Quantum bond vibrations in heptatrienyl, C₇H₉

In a Su–Schrieffer–Heeger model without Coulomb terms, 7 π electrons in all, each of spin ½, move on 7 carbon atoms, bonded along 1–2–3–4–5–6–7. The one-electron matrix h has −t on each of the 6 bonds, and each t is the coordinate of its own untruncated oscillator, with the potential (t − 1)²/κ and the quantum ω. In units of an unstrained bond's hopping, κ = 0.5 and ω = 0.2. Enclose the ground energy E, counted from the free oscillators' zero-point energy.

Bounds are rounded outwards (lower ones down, upper ones up), and both terms of a bond's energy are rounded so as to lower it. The tables' gaps come from the printed numbers.

At t = 1, det(x + h) = x(x² − 2)(x⁴ − 4x² + 2). The occupied Hückel levels are −1.848, −1.414, −0.765, 0, the last singly, which before rounding give −8.055. A Lewis structure that doubles 2–3, 4–5, 6–7, at t = 1.5, gives E ≤ −3·2.5 = −7.5.

At any geometry the electrons' energy is at least −tr|X|, with X = h − μ, and tr|X| ≤ tr(A + XA⁻¹X)/2 for every matrix A > 0. That is quadratic in the t's, so H lies above a set of softened harmonic oscillators. For μ = 0 and a diagonal A, each atom adds −A/2. A bond gains −ct², with c the mean of 1/A on its two atoms, and its ground energy is −c/(1 − κc) + (ω/2)(√(1 − κc) − 1).
A = 1.8, as in McClelland's bound, gives E ≥ −7·0.9 − 6(0.7693 + 0.0151) = −11.0064. Better, take A = 1.4 on the two atoms with one bond and 1.9 on the five atoms with two bonds:
two bonds of type 1–2: c = 165/266, 1 − κc = 367/532, energy −0.8992 − 0.017
four bonds of type 2–2: c = 10/19, 1 − κc = 14/19, energy −0.7143 − 0.0142
So E ≥ −(2·1.4 + 5·1.9)/2 − 2·0.9162 − 4·0.7285 = −10.8964.

From above, relaxing the bonds to t = 1 + κp, with p the bond order, moves the levels to −2.43, −1.90, −1.10, 0, at an elastic cost of 1.405. From the unrounded levels, that determinant gives E ≤ −9.451, and mixing in states with one phonon and one electron–hole pair gives E ≤ −9.483 (10 ms). The tables give upper minus lower bound relative to the upper bound's gain over Hückel, here 1.428. The choice A = |X|, with μ at the Fermi level, makes the inequality exact at one geometry, but here μ lies on the half-filled level, so |X| is singular. The first two rows are worked above, and the last bound is a separate certificate with a full matrix A.
A | E ≥ | gap
a number | −11.0064 | 107%
by number of bonds | −10.8964 | 99%
optimized (3 ms) | −9.775 | 20%

The optimized A leaves frequencies of 0.50, 0.54, 0.56, 0.83, 0.85, 0.87 times ω. Against the determinant it loses 0.324, 42% of that in the potential's minimum and 58% in zero-point energy, while the phonon admixture gains 0.032. Uncertified:
bonds | relaxed t | mean t in the lower bound
1–2, 6–7 | 1.42 | 1.42
2–3, 5–6 | 1.25 | 1.25
3–4, 4–5 | 1.33 | 1.33

one change | range of relaxed t | E ≥, optimized A | E ≤ | gap
ω = 0.03 | as above | −9.587 | −9.457 | 9.3%
ω = 0.3 | as above | −9.862 | −9.497 | 25%
ω = 0.5 | as above | −10.019 | −9.520 | 34%
ω = 1 | as above | −10.357 | −9.566 | 52%
κ = 0.1 | 1.05 to 1.08 | −8.446 | −8.340 | 37%
κ = 0.2 | 1.11 to 1.17 | −8.786 | −8.626 | 28%
κ = 0.3 | 1.16 to 1.25 | −9.119 | −8.912 | 24%
κ = 1.2 | 1.56 to 2.05 | −12.051 | −11.488 | 16%
κ = 1.5 | 1.67 to 2.32 | −13.035 | −12.351 | 16%